Four strictly correlated dipoles in a row of two model atoms

On a continuous line, the density ρ is a sum of normalized peaks, with weights 3.1 for exp(−1.5|x|) and 0.9 for exp(−3|x − 4|). Pairs at distance d repel with w = 1/d³. V is the least mean repulsion of any plan, a joint distribution of the four positions with density ρ.

Bounds on the repulsion are rounded outwards (lower ones down, upper ones up), but the terms of a sum to the nearest. Gaps come from the printed numbers.

Let N(x) be the mean number to the left of x. For falling, convex w, Seidl's plan is optimal (Colombo, De Pascale and Di Marino): draw t uniformly from (0, 1), and put the dipoles where N(x) = t, t + 1, t + 2 and t + 3. It keeps the count in every interval as steady as whole numbers allow. Here the dipoles' territories meet at x = −0.29, 0.23 and 1.82.

To bound its energy, cut t into K equal slices. Since w is convex, a pair's mean repulsion in a slice is at least w at its mean distance (Jensen), and at most the chord of w there, drawn across all distances that the positions' ranges allow (w at the least, if they are unbounded). For K = 5, with the chords from unrounded positions:
t | ranges of the positions | mean positions | repulsion ≥ | ≤
0 to 0.2 | −∞ to −1.37, −0.29 to −0.17, 0.23 to 0.36, 1.82 to 3.52 | −2.0318, −0.2296, 0.2933, 2.8041 | 0.171 + 0.080 + 0.009 + 6.994 + 0.036 + 0.063 ≥ 7.35 | 11.14
0.2 to 0.4 | −1.37 to −0.90, −0.17 to −0.07, 0.36 to 0.53, 3.52 to 3.87 | −1.1076, −0.1179, 0.4427, 3.7256 | 1.032 + 0.268 + 0.009 + 5.676 + 0.018 + 0.028 ≥ 7.03 | 9.90
0.4 to 0.6 | −0.90 to −0.63, −0.07 to 0.02, 0.53 to 0.75, 3.87 to 4.04 | −0.7588, −0.0223, 0.6358, 3.9611 | 2.503 + 0.369 + 0.010 + 3.509 + 0.016 + 0.027 ≥ 6.43 | 8.85
0.6 to 0.8 | −0.63 to −0.44, 0.02 to 0.12, 0.75 to 1.09, 4.04 to 4.27 | −0.53224, 0.06842, 0.91003, 4.14508 | 4.6144 + 0.3333 + 0.0098 + 1.6775 + 0.0148 + 0.0295 ≥ 6.67 | 9.28
0.8 to 1 | −0.44 to −0.29, 0.12 to 0.23, 1.09 to 1.82, 4.27 to ∞ | −0.3638, 0.1714, 1.3943, 4.6122 | 6.523 + 0.184 + 0.008 + 0.547 + 0.011 + 0.030 ≥ 7.30 | 10.46

Averaging over the slices, with the last upper bound standing for V in gap/V:
K | V ≥ | V ≤ | gap/V | time
1 | 3.76 | no bound | – | <0.01 s
2 | 6.34 | 42.57 | 511% | 0.01 s
5 | 6.956 | 9.926 | 42% | 0.02 s
20 | 7.077 | 7.247 | 2.4% | 0.08 s
100 | 7.0859 | 7.0929 | 0.099% | 0.4 s
500 | 7.086312 | 7.086607 | 0.0042% | 2 s

The dual certificate is the Kantorovich potential u, whose slope at x is the leftward force from the other dipoles when one is at x. With u(−∞) = 0, uncertified and from unrounded positions:
x | ρ | N(x) | the others | u′ | u
−3 | 0.026 | 0.017 | −0.3, 0.2, 1.9 | 0.09 | 0.09
−2.5 | 0.055 | 0.036 | −0.3, 0.3, 2.1 | 0.18 | 0.15
−2 | 0.12 | 0.077 | −0.2, 0.3, 2.6 | 0.43 | 0.29
−1.5 | 0.25 | 0.163 | −0.2, 0.3, 3.4 | 1.29 | 0.68
−1 | 0.52 | 0.346 | −0.1, 0.5, 3.8 | 5.09 | 2.03
−0.5 | 1.1 | 0.732 | 0.1, 1.0, 4.2 | 26.57 | 8.49
0 | 2.3 | 1.550 | −0.7, 0.7, 4.0 | 0.01 | 23.96
0.5 | 1.1 | 2.368 | −1.0, −0.1, 3.8 | −26.54 | 8.51
1 | 0.52 | 2.754 | −0.5, 0.1, 4.2 | −5.05 | 2.06
1.5 | 0.25 | 2.937 | −0.3, 0.2, 4.7 | −1.26 | 0.73
2 | 0.12 | 3.024 | −2.8, −0.3, 0.2 | −0.43 | 0.35
2.5 | 0.070 | 3.069 | −2.1, −0.2, 0.3 | −0.18 | 0.21
3 | 0.093 | 3.105 | −1.8, −0.2, 0.3 | −0.09 | 0.15
3.5 | 0.31 | 3.192 | −1.4, −0.2, 0.4 | −0.05 | 0.11
4 | 1.4 | 3.546 | −0.7, 0.0, 0.7 | −0.04 | 0.09
4.5 | 0.30 | 3.898 | −0.4, 0.2, 1.4 | −0.04 | 0.07
5 | 0.068 | 3.977 | −0.3, 0.2, 1.7 | −0.03 | 0.05

Moving the peaks, with their shapes fixed (K = 200):
centres | V ≥ | V ≤
0, 2 | 7.7194 | 7.7215
0, 3 | 7.1807 | 7.1826
0, 6 | 7.0482 | 7.0500
0, 8 | 7.0401 | 7.0420